Bounds on the spin states of a dimer of face-sharing t₂g ions with 10 electrons

The cluster has six orbitals and 10 electrons, with model parameters in eV:
- ions A and B: orbitals a, e and e′ at ε = 0; U = 5, J = 0.8
Each atom has Σ εᵢnᵢ + U Σ nᵢ↑nᵢ↓, plus Kanamori's (U − 5J/2)nᵢnⱼ − 2J Sᵢ·Sⱼ + J(c†ᵢ↑c†ᵢ↓cⱼ↓cⱼ↑ + h.c.) for each pair of its orbitals. The hopping −t Σσ (c†ᵢσ cⱼσ + h.c.) has t = 1.4 for A(a)–B(a); t = −0.35 for A(e)–B(e) and A(e′)–B(e′).

E(S) is this finite model's lowest energy with total spin S, measured from 68 eV, the rounded minimum without hopping. Which spin is lowest, and how much of the Hilbert space does a proof need?

Bounds are rounded outwards (lower ones down, upper ones up, after a tiny safety margin that can shift even round values). Differences and percentages come from the printed numbers.

Write n(s) for an atom with n electrons and spin s. The atomic multiplets used below are
- A and B: 4(1) at 19.6; 4(0) at 21.2 and 23.6; 5(1/2) at 34; 6(0) at 51

Sort the states of spin S into classes by the multiplet on each atom, merging classes that differ by a symmetry of the bond pattern. If a state's parts have lengths xₖ, then ⟨H⟩ ≥ Σ fₖxₖ² − 2Σ τₖₗxₖxₗ, where fₖ is class k's atomic energy and τₖₗ, for l < k, is the norm of the hopping between two classes. So this comparison matrix's lowest eigenvalue bounds E(S) from below. H also conserves the parity of the electron count in each of {A(a), B(a)}, {A(e), B(e)} and {A(e′), B(e′)}, so each parity sector can have its own matrix, and E(S) is at least the least of their bounds. Numerically a lowest state lies in (even, even, even) for S = 0 and (odd, even, odd) for S = 1. There the matrix has three classes for S = 0 and two classes for S = 1.

class | A B | f | τ to earlier rows, S = 0 | τ to earlier rows, S = 1 | x² at the bound, S = 0 | true weight
1 | 5(1/2) 5(1/2) | 0 | – | – | 0.818 | 0.822
2 | 6(0) 4(1) | 2.6 | no such state | 1.75 to 1 | – | –
3 | 6(0) 4(0) | 4.2 | 2.32 to 1 | no such state | 0.144 | 0.145
4 | 6(0) 4(0) | 6.6 | 1.71 to 1 | no such state | 0.038 | 0.033

With their entries unrounded, the matrices' lowest eigenvalues are at least −1.343 and −0.881. Next, keep all states below a cut in f. Alone they give an upper bound. Keeping their coupling to the rest, whose own block is replaced by floors from its comparison matrix, gives a lower bound. For S = 0 the cuts keep 9, 9 and 19 of 21 states. The last row is a verified diagonalization, and the others took 0.03 s in all.

method | E(0) | E(1)
classes by charge alone | ≥ −1.401 | ≥ −0.881
classes by multiplet | ≥ −1.343 | ≥ −0.881
classes by multiplet and parity | ≥ −1.343 | ≥ −0.881
cut at 1 eV | [−1.287, 0.001] | [−0.881, 0.001]
cut at 3 eV | [−1.287, 0.001] | [−0.881, −0.880]
cut at 6 eV | [−1.287, −1.030] | [−0.881, −0.880]
all states | [−1.2863, −1.2862] | [−0.8801, −0.8800]

For S = 0 the multiplet bound in the sector shown misses the last row's upper end by 0.0568 eV, or 4.4% of |E(0)|, which measures the gain from hopping. Making the true state's couplings between classes all negative changes nothing, so the slack comes from its parts not attaining the norms and floors. The ground state is a singlet, and the triplet is 406.1 to 406.3 meV higher. Given its upper bound, the rows down to classes by charge alone already exclude the other spin shown.

With every hopping scaled, the bound by multiplet and parity and a numerical eigenvector give these brackets.

factor | E(0) | E(1) | width/|E(0)|
0.25 | [−0.1057, −0.1005] | [−0.07165, −0.07164] | 5.2%
0.5 | [−0.399, −0.379] | [−0.26705, −0.26704] | 5.3%
1.5 | [−2.528, −2.428] | [−1.62928, −1.62927] | 4.1%
2 | [−3.818, −3.675] | [−2.43364, −2.43363] | 3.9%